Raising a lower bound a few operators at a time: 3 electrons in 3 orbitals of CrH₂⁺

CrH₂⁺, bent to 120°. It lies in the yz plane. Bond lengths in Å: Cr–H3 1.65. We keep 3 electrons in 3 atom-centred combinations of ROHF/def2-SVP orbitals of the doublet, and freeze the other 22. They are 1 = sd(Cr→H3), 2 = s(H3), 3 = dz²(Cr).

Let a_p and b_p remove an up and a down electron from orbital p, and E_pq = a_p†a_q + b_p†b_q. Then H = Σ h_pq E_pq + ½ Σ (pq|rs) (E_pq E_rs − δ_qr E_ps) is defined by these rounded integrals, with h_pq = h_qp and (pq|rs) = (qp|rs) = (rs|pq). Any others are set to zero. That can drop small repulsion integrals. With that and the rounding, this H is only a model of the active space. Energies are in millihartree.
h11 = −1507, h22 = −1437, h33 = −1748, h12 = −175, h13 = −3, h23 = −2
(11|11) = 534, (11|22) = 320, (11|33) = 607, (22|22) = 682, (22|33) = 313, (33|33) = 829
(12|12) = 14, (13|13) = 20, (23|23) = 2
(11|12) = −4, (22|12) = 30, (22|23) = 2, (33|12) = −11

E₀ is the lowest energy of this finite-basis H for 3 electrons with total spin 1/2. ⟨H⟩ is linear in the moments γ_pq = ⟨E_pq⟩ and Γ(pq|rs) = ⟨E_pq E_rs⟩ − δ_qr γ_ps, the spin-free one- and two-electron reduced density matrices (RDMs). As H is real, we can take the state to be real, with γ_pq = γ_qp and Γ(pq|rs) = Γ(rs|pq) = Γ(qp|sr). Minimizing ⟨H⟩ over all values of the moments that meet a chosen set of necessary conditions is a semidefinite program, and gives a lower bound (the variational 2-RDM method, or bootstrap).

Our operators are the excitations E_pq, the triplet excitations M_pq = √6 b_p†a_q, the singlet pairs S_pq = b_q a_p + b_p a_q, the triplet pairs T_pq = √6 a_q a_p, the hole pairs S† and T†, and c_p = √2 a_p and c†. The square roots only clear fractions. Averaging a state over all directions of its spin leaves γ and Γ unchanged, so we always do so, for trial states too. Then γ and Γ determine the averages of our operators' products. Normal ordering gives
⟨E_pq†E_rs⟩ = δ_pr γ_qs + Γ(qp|rs)
⟨M_pq†M_rs⟩ = 3δ_pr γ_qs − Γ(qp|rs) − 2Γ(qs|rp)
⟨S_pq†S_rs⟩ = Γ(pr|qs) + Γ(ps|qr)
⟨T_pq†T_rs⟩ = Γ(pr|qs) − Γ(ps|qr)
For holes, add 2δ_pq w_rs + 2δ_rs w_pq − δ_ps w_rq − δ_rq w_ps to each Γ(pq|rs), where w = δ − γ.

The N-representability conditions that we impose are:
- Sum rules, two for the number of electrons and one for the total spin: R = Σ γ_pp − 3, R_pq = Σ_r Γ(pq|rr) − 2γ_pq and V = Σ Γ(pq|qp) are zero.
- Box bounds: 0 ≤ γ_pp ≤ 2, 0 ≤ Γ(pp|qq) ≤ 4, and any other γ is within ±1 and Γ within ±2.
- ⟨A†A⟩ ≥ 0 for each single operator A above.
- The square O†O has ⟨O†O⟩ ≥ 0 for every real combination O of the operators in a chosen basis, so that their moment matrix ⟨A†B⟩ is positive semidefinite. It has a block for each type of operator, and the constant 1 counts as type E. Complete blocks give the P (S, T), Q (S†, T†) and G (E, M) conditions.

This H is small enough to diagonalize, so we do that first. To make a trial state, we take the main kets of the exact lowest state, and optimize and round their amplitudes. This trial state, which we don't normalize, gives an upper bound. In its kets, pq creates the singlet pair a_p†b_q† + a_q†b_p†, pp creates a_p†b_p†, and a lone p creates a_p†.
ψ = 50|12 3⟩ + 40|22 3⟩ + 27|11 3⟩ + 4|13 2⟩
Its energy is U ≈ −3685.744, and its correlation energy, counted from the determinant of its most occupied natural orbitals, is 26. The orbitals hold 0.87, 1.13 and 1.00 electrons. By the gap we mean U minus the lower bound, and by a gain or loss a rise or fall of the lower bound. We also solve with complete blocks beforehand, and use that bound and E₀ to judge our progress and decide when to stop.

We start with an empty basis. The bound is then −4122.

At each step we look for single operators or small groups that would rule out the current minimizer, and shortlist them, mainly by cheap estimates that use ψ. We try each candidate by solving again, and keep the one that raises the bound most per operator. Those that we show or work through are picked afterwards: the winner, and a sample that favours large gains and violations. Choices are made before rounding, and ties or very near ties are broken arbitrarily. Gains, losses and computed bounds follow from the rounded gaps, so a very small gain or loss shows as zero. Moments, matrix entries, weights and other diagnostics are each rounded from unrounded values, so they can disagree in the last digits, or show as zero when small. Numbers are computed in floating point unless they are called proved. Proved bounds are rounded outwards, and the windows between them come from the printed numbers, as do percentages. By the minimizer we mean the optimal moments, taken near their analytic centre if they aren't unique.

The dual solution is a certificate: it writes ⟨H⟩ as the bound plus nonnegative terms, such as weighted squares. A term's slack is its value in ψ, so the slacks add up to the gap and show where the bound, or ψ, falls short. In a tight certificate, an operator's square can therefore have a large weight only if the operator nearly annihilates ψ. A certificate's split into squares isn't unique, so squares that we quote in different places can come from different splits. In tables, O combines the new operators, and perhaps some already in the basis, so that its square has a negative average at the minimizer.

Step 1. The gap is 436. We try 22 candidates, and show 9.
Terms with most slack, taking at most one from each block: 28(2 + Γ(12|22)) has 71; 40(2 − Γ(11|12)) has 66.
The off-diagonal moments that lower the minimizer's energy most, relative to ψ, are Γ(12|22) = −2 (0.55 in ψ; coefficient 60 in ⟨H⟩, counting every term with this moment), Γ(13|13) = −2 (0.00 in ψ; coefficient 20 in ⟨H⟩), Γ(12|12) = −2 (0.31 in ψ; coefficient 14 in ⟨H⟩) and γ12 = 1 (0.92 in ψ; coefficient −350 in ⟨H⟩).
add | O | ⟨O†O⟩ | in ψ | gain
E11, E12 | E12 − 0.8 E11 | −2.5 | 0.40 | 92
M13, M31 | M13 − M31 | −7.0 | 3.2 | 23
M21, M22 | M21 − 0.9 M22 | −12 | 0.2 | 145
M21, M22, M23 | M22 − 0.8 M23 − 0.6 M21 | −20 | 1.7 | 157
M23, M32 | M23 − M32 | −12 | 2.8 | 4
S11, S12 | S12 − 0.8 S11 | −4.6 | 0.40 | 94
S11, S22 | S22 + 0.8 S11 | −5.1 | 2.2 | 27
S12, S22 | S22 + 0.9 S12 | −6.8 | 4.0 | 133
S12†, S22† | S12† + S22† | −12 | 0.3 | 202
We keep S12† and S22†.

Step 2. The gap is 233.5. We try 22 candidates, and show 8.
Terms with most slack: 20(2 + Γ(13|13)) has 40; 14(2 + Γ(12|12)) has 32; the square of S22† + 0.14 S12† with weight 117 has 27.
Off the diagonal, the energy is lowered most by Γ(13|13) = −2 (0.00 in ψ; coefficient 20 in ⟨H⟩), Γ(12|12) = −2 (0.31 in ψ; coefficient 14 in ⟨H⟩) and γ12 = 1 (0.92 in ψ; coefficient −350 in ⟨H⟩).
The minimizer has Γ(12|12) = −2 (0.31 in ψ; coefficient 14 in ⟨H⟩), γ11 = 1.00, γ22 = 1.00, Γ(11|11) = 1.00 and Γ(22|22) = 0. For O = S22† + 0.8 S11†,
⟨O†O⟩ = [4 − 4γ22 + 2Γ(22|22)] + 0.64[4 − 4γ11 + 2Γ(11|11)] + 3.2Γ(12|12) = 0.00 + 1.28 − 6.40 = −5.12, against 2.0 in ψ.
Adding S11† would constrain Γ(12|12) and γ12, whose box-bound terms have slack 32 + 23 = 55. It gains 49.5.
Other candidates:
add | O | ⟨O†O⟩ | in ψ | gain
E13, E31 | E13 + E31 | −3.0 | 0.84 | 23.2
E21, E22 | E21 − E22 | −1.9 | 0.17 | 88.9
M22, M23 | M23 − 0.8 M22 | −12 | 2.5 | 11.8
S12, S22 | S22 − 0.9 S12 | −3.1 | 0.01 | 103.1
S11†, S33† | S22† + S33† + 0.9 S11† | −21 | 2.3 | 92.5
S13† | S13† − 0.8 S12† | −1.3 | 1.3 | 0.0
S23† | S22† + 0.9 S23† | −10 | 0.8 | 11.7
We keep S12 and S22. The operator S12 − 0.9 S22 takes an electron from the antibonding combination of sd(Cr→H3) and s(H3), φ1 − 0.9φ2 (where φ_p is orbital p), which holds only 0.07 electrons. So its square averages to only 0.083 in ψ, against 1.3 for S12 alone. The new certificate has S12 in the square of S22 − 0.71 S12, with weight 72.

Step 3. The gap is 130.4. We try 22 candidates, and show 9.
Off the diagonal, the energy is lowered most by Γ(13|13) = −2 (0.00 in ψ; coefficient 20 in ⟨H⟩), Γ(12|12) = −2 (0.31 in ψ; coefficient 14 in ⟨H⟩), γ12 = 1 (0.92 in ψ; coefficient −350 in ⟨H⟩) and Γ(12|33) = 2 (0.92 in ψ; coefficient −22 in ⟨H⟩).
The minimizer has Γ(12|12) = −2 (0.31 in ψ; coefficient 14 in ⟨H⟩), Γ(13|13) = −2 (0.00 in ψ; coefficient 20 in ⟨H⟩), Γ(23|23) = −2 (0.00 in ψ; coefficient 2 in ⟨H⟩), γ11 = 0.92, γ22 = 1.08, γ33 = 1, Γ(11|11) = 0, Γ(22|22) = 0.40 and Γ(33|33) = 0. For O = S11† + S22† + S33†,
⟨O†O⟩ = [4 − 4γ11 + 2Γ(11|11)] + [4 − 4γ22 + 2Γ(22|22)] + [4 − 4γ33 + 2Γ(33|33)] + 4Γ(12|12) + 4Γ(13|13) + 4Γ(23|23) = 0.32 + 0.48 + 0.00 − 8.00 − 8.00 − 8.00 = −23.20, against 2.6 in ψ.
Adding S11† and S33† would constrain Γ(13|13), Γ(12|12), γ12 and Γ(23|23), whose box-bound terms have slack 40 + 32 + 7 + 4 = 83. They gain 91.0, and separately they gain 47.5 and 4.0.
Other candidates:
add | O | ⟨O†O⟩ | in ψ | gain
E12, E33 | E33 − 0.8 E12 | −1.0 | 0.66 | 8.7
E13, E31 | E13 + E31 | −3.9 | 0.84 | 37.5
M13, M31 | M13 − M31 | −8.6 | 3.2 | 28.5
M21, M22 | M21 − 0.5 M22 | −0.44 | 0.017 | 13.7
S11, S33 | S11 + S33 + 0.9 S22 | −22 | 2.3 | 76.1
S11† | S11† + S22† | −7.2 | 2.6 | 47.5
S13† | S13† − 0.5 S12† | −0.40 | 0.81 | 0.0
S23† | S22† + S23† | −11 | 0.9 | 10.7
We keep S11†, which puts a singlet pair into sd(Cr→H3). The operator S11† + 1.1 S12† puts an electron into the bonding combination of sd(Cr→H3) and s(H3), φ1 + 1.1φ2, which already holds 1.93 electrons. So its square averages to only 0.094 in ψ, against 0.92 for S11† alone. The new certificate has S11† in the square of S12† + S22† + 0.97 S11†, with weight 3.6, and its cross terms with S11† supply all of the coefficient 14 of Γ(12|12) in ⟨H⟩.

Step 4. The gap is 82.9. We try 22 candidates, and show 7.
Off the diagonal, the energy is lowered most by Γ(13|13) = −2 (0.00 in ψ; coefficient 20 in ⟨H⟩), γ12 = 1 (0.92 in ψ; coefficient −350 in ⟨H⟩) and Γ(22|23) = −2 (0.00 in ψ; coefficient 4 in ⟨H⟩).
The minimizer has Γ(13|13) = −2 (0.00 in ψ; coefficient 20 in ⟨H⟩), γ11 = 0.91, γ33 = 1, Γ(11|11) = 0 and Γ(33|33) = 0. For O = S11† + S33†,
⟨O†O⟩ = [4 − 4γ11 + 2Γ(11|11)] + [4 − 4γ33 + 2Γ(33|33)] + 4Γ(13|13) = 0.36 + 0.00 − 8.00 = −7.64, against 0.92 in ψ.
Adding S33† would constrain Γ(13|13) and Γ(23|23), whose box-bound terms have slack 40 + 4 = 44. It gains 43.5.
Other candidates:
add | O | ⟨O†O⟩ | in ψ | gain
1, E13 | E13 − 0.6 | −0.75 | 0.84 | 4.2
M13, M31 | M13 − M31 | −8.6 | 3.2 | 28.6
M22, M32 | M32 − 0.9 M22 | −7.7 | 3.2 | 5.8
M23, M32 | M23 − M32 | −9.4 | 2.8 | 3.2
S23 | S22 + S23 | −6.3 | 1.6 | 6.3
S23† | S22† + S23† | −11 | 0.9 | 10.8
We keep S33†, which puts a singlet pair into dz²(Cr).

Step 5. The gap is 39.4. We try 22 candidates, and show 11.
Off the diagonal, the energy is lowered most by γ12 = 1 (0.92 in ψ; coefficient −350 in ⟨H⟩), Γ(22|23) = −2 (0.00 in ψ; coefficient 4 in ⟨H⟩), Γ(13|31) = −0.90 (−0.52 in ψ; coefficient 20 in ⟨H⟩) and γ13 = 1 (0.00 in ψ; coefficient −6 in ⟨H⟩).
The minimizer has Γ(23|33) = 2 (0.00 in ψ; coefficient 0 in ⟨H⟩), γ33 = 1, Γ(22|33) = 0.98, Γ(23|32) = −0.11 and Γ(33|33) = 0.01. For O = M23 + 0.9 M33,
⟨O†O⟩ = [3γ33 − 2Γ(22|33) − Γ(23|32)] + 0.81[3γ33 − 3Γ(33|33)] − 5.4Γ(23|33) = 1.15 + 2.41 − 10.80 = −7.24, against 3.7 in ψ.
Adding M23 and M33 would constrain Γ(23|33), whose box-bound term has slack 2.4. They gain 2.8.
Other candidates:
add | O | ⟨O†O⟩ | in ψ | gain
E23, E32, E33 | E33 − 0.8 E32 − 0.6 E23 | −5.3 | 1.6 | 2.9
M21, M22 | M21 − 0.5 M22 | −0.44 | 0.017 | 13.5
M22, M23 | M22 − M23 | −15 | 3.2 | 10.0
M22, M23, M33 | M23 − 0.8 M22 + 0.5 M33 | −17 | 3.4 | 10.0
S11 | S11 − 0.5 S12 | −0.81 | 0.005 | 9.9
S13 | S13 − 0.7 S12 | −1.9 | 1.0 | 0.0
S23 | S22 + S23 | −6.3 | 1.6 | 6.3
S13† | S33† + 0.9 S13† | −1.0 | 0.39 | 0.0
S23† | S22† + S23† | −11 | 0.9 | 10.8
c1†, c2†, c3† | c2† + c3† + 0.9 c1† | −2.8 | 1.1 | 8.1
We keep S23†, which puts a singlet pair into s(H3) and dz²(Cr).

Step 6. The gap is 28.57. We try 22 candidates, and show 8.
Slack in each block or other part of the certificate, leaving out any that rounds to zero: box bounds 15.5, single operators 9.1, S 1.1, S† 2.9.
(a) The minimizer has γ13 = 1 (0.00 in ψ; coefficient −6 in ⟨H⟩), Γ(13|31) = −0.90 (−0.52 in ψ; coefficient 20 in ⟨H⟩) and γ11 = 0.90. For O = E31 − 0.6,
⟨O†O⟩ = [γ11 + Γ(13|31)] + 0.36 − 1.2γ13 = 0.00 + 0.36 − 1.20 = −0.84, against 0.72 in ψ.
Adding the constant and E31 would constrain γ13, whose box-bound term has slack 6.0. They gain 5.52.
(b) The minimizer has Γ(11|12) = 0.61 (0.37 in ψ; coefficient −8 in ⟨H⟩), Γ(11|11) = 0 (0.21 in ψ), Γ(11|22) = 0.80 and Γ(12|21) = 0.80. For O = S11 − 0.5 S12,
⟨O†O⟩ = 2Γ(11|11) + 0.25[Γ(11|22) + Γ(12|21)] − 2Γ(11|12) = 0.00 + 0.40 − 1.22 = −0.82, against 0.005 in ψ.
Adding S11 gains 10.10.
(c) The minimizer has Γ(13|22) = 1.15 (0.00 in ψ; coefficient 0 in ⟨H⟩), Γ(12|23) = 0.97 (0.00 in ψ; coefficient 0 in ⟨H⟩), Γ(22|33) = 0.98 and Γ(23|32) = −0.11. For O = S23 − 0.8 S12,
⟨O†O⟩ = [Γ(22|33) + Γ(23|32)] + 0.64[Γ(11|22) + Γ(12|21)] − 1.6[Γ(12|23) + Γ(13|22)] = 0.87 + 1.02 − 3.39 = −1.50, against 1.5 in ψ.
Adding S23 gains 0.99.
Gains from other candidates: M11 and M21 → 13.17; M11, M22 and M31 → 1.29; S33 → 0.49; S13† → 0.01; T12† and T23† → 1.16.
We keep S11, which takes a singlet pair from sd(Cr→H3). To see why S11 and S12 go together, note that S11|11 3⟩ = S12|12 3⟩. These kets have amplitudes 27 and 50 in ψ, so they cancel in S11 − 0.54 S12. Its square averages to 0.0007 in ψ, against 0.42 for S11 alone. The new certificate has S11 in the square of S11 − 0.49 S12 − 0.09 S22, with weight 21.

Step 7. The gap is 18.47. We try 22 candidates, and show 12.
Terms with most slack: the square of S13 with weight 19 has 6.8; 6.0(1 − γ13) has 6.0.
(a) The minimizer has γ13 = 1 (0.00 in ψ; coefficient −6 in ⟨H⟩). For A = T12† and B = T23†,
⟨A†A⟩ = 6 − 3γ11 − 3γ22 + Γ(11|22) − Γ(12|21) = 0
⟨A†B⟩ = 3γ13 + Γ(12|23) − Γ(13|22) = 2.76, ⟨B†B⟩ = 6 − 3γ22 − 3γ33 + Γ(22|33) − Γ(23|32) = 1.04
So O = A − 0.8B has ⟨O†O⟩ = −3.8, against 0.79 in ψ.
Adding T12† and T23† gains 0.99.
(b) The minimizer has Γ(13|13) = −0.28 (0.00 in ψ; coefficient 20 in ⟨H⟩), Γ(13|23) = 0.34 (0.00 in ψ; coefficient 0 in ⟨H⟩), Γ(11|11) = 0.23, Γ(11|12) = 0.41, Γ(11|22) = 0.72, Γ(12|21) = 0.72 and Γ(33|33) = 0.16. For O = S11 + S33 − 0.7 S12,
⟨O†O⟩ = 2Γ(11|11) + 2Γ(33|33) + 0.49[Γ(11|22) + Γ(12|21)] + 4Γ(13|13) − 2.8Γ(11|12) − 2.8Γ(13|23) = 0.46 + 0.32 + 0.71 − 1.12 − 1.15 − 0.95 = −1.73, against 0.03 in ψ.
Adding S33 gains 3.91.
(c) The minimizer has Γ(13|22) = 1.07 (0.00 in ψ; coefficient 0 in ⟨H⟩), Γ(12|23) = 0.83 (0.00 in ψ; coefficient 0 in ⟨H⟩), Γ(12|13) = −0.36 (0.00 in ψ; coefficient 0 in ⟨H⟩), Γ(22|33) = 1.04 and Γ(23|32) = −0.36. For O = S23 − 0.9 S12 + 0.7 S11,
⟨O†O⟩ = [Γ(22|33) + Γ(23|32)] + 0.81[Γ(11|22) + Γ(12|21)] + 0.98Γ(11|11) − 1.8[Γ(12|23) + Γ(13|22)] + 2.8Γ(12|13) − 2.52Γ(11|12) = 0.68 + 1.17 + 0.23 − 3.42 − 1.01 − 1.03 = −3.38, against 1.0 in ψ.
Adding S23 gains 1.45.
Gains from other candidates: the constant, E13 and E31 → 8.45; the constant and E31 → 4.28; E13 and E31 → 2.69; M11 and M12 → 3.47; M11 and M22 → 3.36; M12 and M22 → 3.35; M12, M31 and M32 → 0.21; S13† → 0.00; c1 and c3 → 0.38.
We keep S33, which takes a singlet pair from dz²(Cr).

Step 8. The gap is 14.56. We try 22 candidates, and show 11.
Slack by part: box bounds 6.0, single operators 7.4, S 0.1, S† 1.1.
(a) The minimizer has γ13 = 1 (0.00 in ψ; coefficient −6 in ⟨H⟩) and Γ(12|23) = 0.96 (0.00 in ψ; coefficient 0 in ⟨H⟩). For A = T12† and B = T23†,
⟨A†A⟩ = 6 − 3γ11 − 3γ22 + Γ(11|22) − Γ(12|21) = 0
⟨A†B⟩ = 3γ13 + Γ(12|23) − Γ(13|22) = 2.82, ⟨B†B⟩ = 6 − 3γ22 − 3γ33 + Γ(22|33) − Γ(23|32) = 0.90
So O = A − 0.9B has ⟨O†O⟩ = −4.3, against 1.0 in ψ.
Adding T12† and T23† would constrain γ13, whose box-bound term has slack 6.0. They gain 1.25.
(b) The minimizer has γ13 = 1 (0.00 in ψ; coefficient −6 in ⟨H⟩), Γ(13|31) = −0.90 (−0.52 in ψ; coefficient 20 in ⟨H⟩) and γ11 = 0.90. For O = E31 − 0.6,
⟨O†O⟩ = [γ11 + Γ(13|31)] + 0.36 − 1.2γ13 = 0.00 + 0.36 − 1.20 = −0.84, against 0.72 in ψ.
Adding the constant and E31 would constrain γ13, whose box-bound term has slack 6.0. They gain 5.52.
(c) The minimizer has Γ(13|22) = 1.14 (0.00 in ψ; coefficient 0 in ⟨H⟩), Γ(12|23) = 0.96 (0.00 in ψ; coefficient 0 in ⟨H⟩), Γ(12|13) = −0.44 (0.00 in ψ; coefficient 0 in ⟨H⟩), Γ(11|11) = 0.23, Γ(11|12) = 0.39, Γ(11|22) = 0.67, Γ(12|21) = 0.67, Γ(22|33) = 1.10 and Γ(23|32) = −0.10. For O = S23 − 0.9 S12 + 0.8 S11,
⟨O†O⟩ = [Γ(22|33) + Γ(23|32)] + 0.81[Γ(11|22) + Γ(12|21)] + 1.28Γ(11|11) − 1.8[Γ(12|23) + Γ(13|22)] + 3.2Γ(12|13) − 2.88Γ(11|12) = 1.00 + 1.09 + 0.29 − 3.78 − 1.41 − 1.12 = −3.93, against 0.92 in ψ.
Adding S23 gains 1.83.
Gains from other candidates: M11, M22 and M31 → 0.17; M12, M31 and M32 → 0.53; M12 and M32 → 0.53; M13 and M21 → 0.11; M13 and M22 → 0.07; M22 and M31 → 0.17; S13† → 0.00; T12†, T13† and T23† → 1.25.
We keep the constant and E31.

If a square averages to −v at the minimizer, forcing it up to zero should raise the bound by about kv²/2, where k is its stiffness. A new operator often gains more than that, since it allows other squares too. One extra solve gives the stiffness of every square: 1/k = gᵀ(∇²Φ)⁻¹g, where g is the gradient of that average with respect to the independent moments, and Φ = −μ Σ log det is the interior-point solver's barrier, summed over the blocks and scalar inequalities, at the central path's point with μ = gap/200. These estimates can be a poor guide, so we leave them out at steps where box bounds account for much of the gap, and out of a step's table, or its set of worked examples, if that has an estimate far above the gap.

Step 9. The gap is 9.04. We try 22 candidates, and show 10.
Terms with most slack: the square of E31 − 0.16 with weight 19 has 7.2.
(a) The minimizer has Γ(12|13) = −0.43 (0.00 in ψ; coefficient 0 in ⟨H⟩), Γ(12|23) = 0.67 (0.00 in ψ; coefficient 0 in ⟨H⟩), Γ(13|22) = 0.57 (0.00 in ψ; coefficient 0 in ⟨H⟩), Γ(11|11) = 0.23, Γ(11|12) = 0.39, Γ(11|22) = 0.67, Γ(12|21) = 0.67, Γ(22|33) = 1.10 and Γ(23|32) = −0.13. For O = S11 + S23 − 0.8 S12,
⟨O†O⟩ = 2Γ(11|11) + [Γ(22|33) + Γ(23|32)] + 0.64[Γ(11|22) + Γ(12|21)] + 4Γ(12|13) − 3.2Γ(11|12) − 1.6[Γ(12|23) + Γ(13|22)] = 0.46 + 0.97 + 0.86 − 1.72 − 1.25 − 1.98 = −2.66, against 0.72 in ψ.
Adding S23 would give the enlarged matrix the lowest eigenvalue −1.2, whose eigenvector's square has stiffness 0.36, which suggests a gain of 0.26. It gains 1.28.
(b) The minimizer has Γ(12|13) = −0.434 (0.00 in ψ; coefficient 0 in ⟨H⟩), γ11 = 0.897, γ33 = 1, Γ(11|22) = 0.671, Γ(11|33) = 0.90 and Γ(13|31) = −0.87. For O = M21 − 0.6 M13,
⟨O†O⟩ = [3γ11 − 2Γ(11|22) − Γ(12|21)] + 0.36[3γ33 − 2Γ(11|33) − Γ(13|31)] + 3.6Γ(12|13) = 0.679 + 0.745 − 1.562 = −0.138, against 1.3 in ψ.
Adding M13 and M21 would give eigenvalue −0.10 and stiffness 19, so we expect 0.10. They gain 0.10.
(c) The minimizer has γ13 = 0.16 (0.00 in ψ; coefficient −6 in ⟨H⟩), γ12 = 0.93 and γ22 = 1.10. For O = E31 + 0.4 E12 − 0.5,
⟨O†O⟩ = [γ11 + Γ(13|31)] + 0.16[γ22 + Γ(12|21)] + 0.25 + 0.8Γ(12|13) − γ13 − 0.4γ12 = 0.03 + 0.28 + 0.25 − 0.35 − 0.16 − 0.37 = −0.32, against 0.52 in ψ.
Adding E12 would give eigenvalue −0.23 and stiffness 240, so we expect 6.3. It gains 1.44.
Gains from other candidates: E12 and E32 → 1.44; E22 → 0.00; M11, M12 and M32 → 0.00; M12, M31 and M32 → 0.00; M21 and M23 → 0.00; S13 → 0.00; S13† → 0.00.
We keep E12, which moves an electron from s(H3) to sd(Cr→H3).

Step 10. The gap is 7.60. We try 22 candidates, and show 8.
Slack by part: single operators 0.7, E 6.7, S 0.1, S† 0.1.
(a) The minimizer has Γ(13|32) = 0 (−0.47 in ψ; coefficient 0 in ⟨H⟩), Γ(13|31) = −0.88 (−0.52 in ψ; coefficient 20 in ⟨H⟩), γ11 = 0.89, γ12 = 0.94, γ22 = 1.11 and Γ(23|32) = −0.15. For O = E31 − 0.6 E32,
⟨O†O⟩ = [γ11 + Γ(13|31)] + 0.36[γ22 + Γ(23|32)] − 1.2[γ12 + Γ(13|32)] = 0.01 + 0.35 − 1.13 = −0.77, against 0.051 in ψ.
Adding E32 would give eigenvalue −0.57 and stiffness 0.024, so we expect less than 0.01. It gains 0.00. The new minimizer satisfies this square mainly by moving Γ(13|32) from 0 to −0.94.
(b) The minimizer has Γ(13|32) = 0 (−0.47 in ψ; coefficient 0 in ⟨H⟩). For A = M12, B = M21, C = M33 and D = M11,
⟨A†A⟩ = 3γ22 − 2Γ(11|22) − Γ(12|21) = 1.29
⟨A†B⟩ = −3Γ(12|12) = −0.94, ⟨B†B⟩ = 3γ11 − 2Γ(11|22) − Γ(12|21) = 0.64
⟨A†C⟩ = −Γ(12|33) − 2Γ(13|32) = −0.94, ⟨B†C⟩ = −Γ(12|33) − 2Γ(13|32) = −0.94, ⟨C†C⟩ = 3γ33 − 3Γ(33|33) = 2.92
⟨A†D⟩ = 3γ12 − 3Γ(11|12) = 1.64, ⟨B†D⟩ = −3Γ(11|12) = −1.17, ⟨C†D⟩ = −Γ(11|33) − 2Γ(13|31) = 0.88, ⟨D†D⟩ = 3γ11 − 3Γ(11|11) = 2.00
So O = A + 0.7B + 0.6C − 0.5D has ⟨O†O⟩ = −1.4, against 1.1 in ψ.
Adding M11, M12, M21 and M33 would give eigenvalue −0.69 and stiffness 0.0056, so we expect less than 0.01. They gain 4.44.
Gains from other candidates: E21 → 0.00; M11 and M12 → 0.02; M11, M12 and M33 → 0.02; M21 and M22 → 0.02; S13 → 0.00; S13 and S23 → 0.01.
We keep M11, M12, M21 and M33. The new certificate has M33 in the square of M11 − 0.72 M12 + 0.72 M21 − 0.09 M33, with weight 41, and its cross terms with M33 supply 14 of the coefficient 20 of Γ(13|31) in ⟨H⟩.

Step 11. The gap is 3.16. We try 22 candidates, and show 7.
Terms with most slack: the square of E31 + 0.36 E12 − 0.77 with weight 3.9 has 2.6.
Off the diagonal, the energy is lowered most by γ13 = 0.44 (0.00 in ψ; coefficient −6 in ⟨H⟩), Γ(13|31) = −0.57 (−0.52 in ψ; coefficient 20 in ⟨H⟩) and Γ(12|22) = 0.545 (0.552 in ψ; coefficient 60 in ⟨H⟩).
add | lowest eigenvector of the enlarged matrix | eigenvalue −v | eigenvector's square in ψ | k | kv²/2 | gain
E11 | 0.7 E31 − 0.5 E11 + 0.5 E12 − 0.3 | −0.038 | 0.30 | 0.031 | <0.01 | 0.00
M13, M23, M31 | 0.6 M21 − 0.5 M23 + 0.4 M11 − 0.4 M13 + … | −0.64 | 0.14 | 0.010 | <0.01 | 1.17
M13, M23, M31, M32 | 0.5 M11 + 0.4 M31 − 0.4 M23 + 0.4 M21 + … | −0.74 | 0.11 | 0.0074 | <0.01 | 1.96
M23 | 0.8 M21 − 0.4 M23 + 0.3 M11 + 0.2 M12 + … | −0.34 | 0.23 | 0.012 | <0.01 | 0.00
M32 | 0.8 M12 − 0.5 M11 + 0.3 M32 + 0.2 M21 + … | −0.13 | 0.13 | 0.016 | <0.01 | 0.00
S13 | 0.6 S13 − 0.6 S33 − 0.5 S11 + 0.2 S12 + … | −0.69 | 0.15 | 0.010 | <0.01 | 0.00
T12†, T23† | 0.9 T12† − 0.5 T23† | −0.59 | 0.31 | 0.0068 | <0.01 | 0.00
We keep M13, M23, M31 and M32. The operator M13 + 1.1 M23 puts an electron into the bonding combination of sd(Cr→H3) and s(H3), φ1 + 1.1φ2, which already holds 1.93 electrons. So its square averages to only 0.23 in ψ, against 1.8 for M13 alone. The new certificate has M13 in the square of M21 + 0.53 M11 − 0.07 M33 − 0.07 M23 − 0.015 M13 + …, with weight 18.

Step 12. The gap is 1.195. We try 17 candidates, and show 7.
Slack by part: M 1.17, S 0.01, S† 0.02.
Terms with most slack: the square of M11 − 0.76 M12 + 0.66 M21 − 0.12 M33 + … with weight 37 has 0.85.
(a) The minimizer has γ13 = 0.101 (0.00 in ψ; coefficient −6 in ⟨H⟩), Γ(13|33) = −0.041 (0.00 in ψ; coefficient 0 in ⟨H⟩), γ11 = 0.88, γ33 = 1.000, Γ(11|33) = 0.88, Γ(13|31) = −0.62 and Γ(33|33) = 0.000. For O = S33† + 0.5 S13†,
⟨O†O⟩ = [4 − 4γ33 + 2Γ(33|33)] + 0.25[2 − γ11 − γ33 + Γ(11|33) + Γ(13|31)] + [2Γ(13|33) − 2γ13] = 0.000 + 0.095 − 0.284 = −0.189, against 0.12 in ψ.
Adding S13† would give eigenvalue −0.25 and stiffness 11, so we expect 0.34. It gains 0.289.
(b) The minimizer has Γ(12|23) = −0.25 (0.00 in ψ; coefficient 0 in ⟨H⟩) and Γ(22|23) = 0.07 (0.00 in ψ; coefficient 4 in ⟨H⟩). For A = M22, B = M11, C = M32 and D = M31,
⟨A†A⟩ = 3γ22 − 3Γ(22|22) = 2.01
⟨A†B⟩ = −Γ(11|22) − 2Γ(12|21) = −1.98, ⟨B†B⟩ = 3γ11 − 3Γ(11|11) = 2.01
⟨A†C⟩ = −3Γ(22|23) = −0.21, ⟨B†C⟩ = −Γ(11|23) − 2Γ(12|31) = −0.12, ⟨C†C⟩ = 3γ22 − 2Γ(22|33) − Γ(23|32) = 1.48
⟨A†D⟩ = −2Γ(12|23) − Γ(13|22) = 0.28, ⟨B†D⟩ = −3Γ(11|13) = −0.08, ⟨C†D⟩ = 3γ12 − 2Γ(12|33) − Γ(13|32) = 1.39, ⟨D†D⟩ = 3γ11 − 2Γ(11|33) − Γ(13|31) = 1.50
So O = A + 0.9B + 0.9C − 0.8D has ⟨O†O⟩ = −0.67, against 0.22 in ψ.
Adding M22 would give eigenvalue −0.31 and stiffness 4.4, so we expect 0.21. It gains 0.647.
(c) The minimizer has Γ(23|33) = 0.034 (0.000 in ψ; coefficient 0 in ⟨H⟩), Γ(22|33) = 1.12, Γ(23|32) = −0.36 and Γ(33|33) = 0.0002. For O = S33 − 0.1 S23,
⟨O†O⟩ = 2Γ(33|33) + 0.01[Γ(22|33) + Γ(23|32)] − 0.4Γ(23|33) = 0.0004 + 0.0076 − 0.0136 = −0.0056, against 0.0065 in ψ.
Adding S23 would give eigenvalue −0.036 and stiffness 290, so we expect 0.19. It gains 0.311.
Gains from other candidates: E22 and E32 → 0.186; E32 → 0.058; S13 → 0.081; T12 and T23 → 0.140.
We keep M22, which flips the spin in s(H3). The operator M22 + 0.9 M12 puts an electron into the bonding combination of s(H3) and sd(Cr→H3), φ2 + 0.9φ1, which already holds 1.93 electrons. So its square averages to only 0.14 in ψ, against 2.0 for M22 alone. The new certificate has M22 in the square of M12 − 0.99 M21 − 0.79 M11 + 0.6 M22 + …, with weight 18, and its cross terms with M22 supply −64 of the coefficient −350 of γ12 in ⟨H⟩.

With 21 operators added, the bound is −3686.292 and the gap is 0.548. We stop here, because little is left to gain in this way.

To judge what completing one block would gain, we can add up kv²/2 over the negative eigenvectors that it would have at the last minimizer:
block | lowest eigenvalue | Σ kv²/2 | gain
E | −0.018 | 0.090 | 0.192
S | −0.017 | 0.022 | 0.072
S† | −0.028 | 0.064 | 0.066
T | 0.0046 | 0 | 0.000
T† | −0.0028 | 0.003 | 0.005
Completing every block, which gives all of P, Q and G, would leave a gap of 0.340. Adding the T1 and T2 conditions as well, ⟨O†O + OO†⟩ ≥ 0 for every cubic O, would leave 0.064.

To see which of the first 11 choices still matter, we take each out of the final basis in turn:
operators | gain when added | loss if removed now
S12†, S22† | 202 | 52.2
S12, S22 | 103.1 | 10.42
S11† | 47.5 | 0.208
S33† | 43.5 | 0.901
S23† | 10.8 | 0.338
S11 | 10.10 | 0.082
S33 | 3.91 | 0.396
1, E31 | 5.52 | 0.000
E12 | 1.44 | 0.000
M11, M12, M21, M33 | 4.44 | 7.05
M13, M23, M31, M32 | 1.96 | 2.378

For a proof in whole numbers, we take the conditions that we chose, and leave out operators or split blocks wherever that loses little. We then search for whole numbers near their sum-of-squares certificate for 100⟨H⟩, by lattice reduction and simulated annealing, having found nothing good enough for 20⟨H⟩ or 40⟨H⟩. Each Gram matrix Z below is given by its lower triangle. It is positive semidefinite, since in Gaussian elimination every pivot is positive, and so Σ Z_AB ⟨A†B⟩ ≥ 0.

M11: 3185
M12: −2958 3085
M21: 2728 −2634 2982
M22: −812 1085 −1137 723
M33: −318 320 −324 130 37
M23: −22 106 −48 92 9 25
M13: −21 77 −28 58 6 17 12
M32: −52 73 −106 68 11 6 4 12
M31: 21 −16 71 −33 −6 0 0 −9 10
Pivots: 3185, 338, 616, 0.63, 0.25, 2.5, 0.25, 0.65, 0.02

S22: 3930
S12: −2506 1601
S33: 472 −298 584
S11: −1245 789 −169 403
Pivots: 3930, 3.0, 524, 0.29

S22†: 11377
S33†: −413 6276
S12†: 4472 304 1868
S11†: −2356 669 −790 656
S23†: 229 −81 75 −66 7
Pivots: 11377, 6261, 75, 0.01, 0.30

Sum rules: −97217 R + 33761 R11 − 2176 R12 + 5280 R22 + 444 R23 + 26347 R33 + 375 V
Subtract the averages of all these from 100⟨H⟩. For example, these coefficients of 100⟨H⟩ split as follows:
γ12: −35000 = −24624 (M) − 14728 (S†) + 4352 (sum rules)
γ13: −600 = −450 (M) − 150 (S†)
γ23: −400 = 1080 (M) − 592 (S†) − 888 (sum rules)
Γ(11|12): −800 = 1380 (M) + 3156 (S) − 3160 (S†) − 2176 (sum rules)
Γ(12|12): 1400 = 15804 (M) − 4980 (S) − 9424 (S†)
Γ(12|21): 1400 = −2819 (M) + 1601 (S) + 1868 (S†) + 750 (sum rules)
Γ(12|22): 6000 = 312 (M) − 10024 (S) + 17888 (S†) − 2176 (sum rules)
Γ(12|33): −2200 = −24 (M) − 2176 (sum rules)
Γ(13|31): 2000 = 1250 (M) + 750 (sum rules)
Γ(23|32): 200 = −557 (M) + 7 (S†) + 750 (sum rules)
The remainder is −368637 + Γ(11|11) + 1119Γ(33|33), which by the box bounds is at least −368637.
So E₀ ≥ −368637/100. The computed bound was −3686.292, so this shorter proof gives up 0.078.

With the trial state, we have proved −3686.370 ≤ E₀ ≤ −3685.744, a window of 0.626, or 2.4% of ψ's correlation energy. Our earlier diagonalization gave E₀ ≈ −3685.808, so the lower bound is off by 0.562 and the upper by 0.064.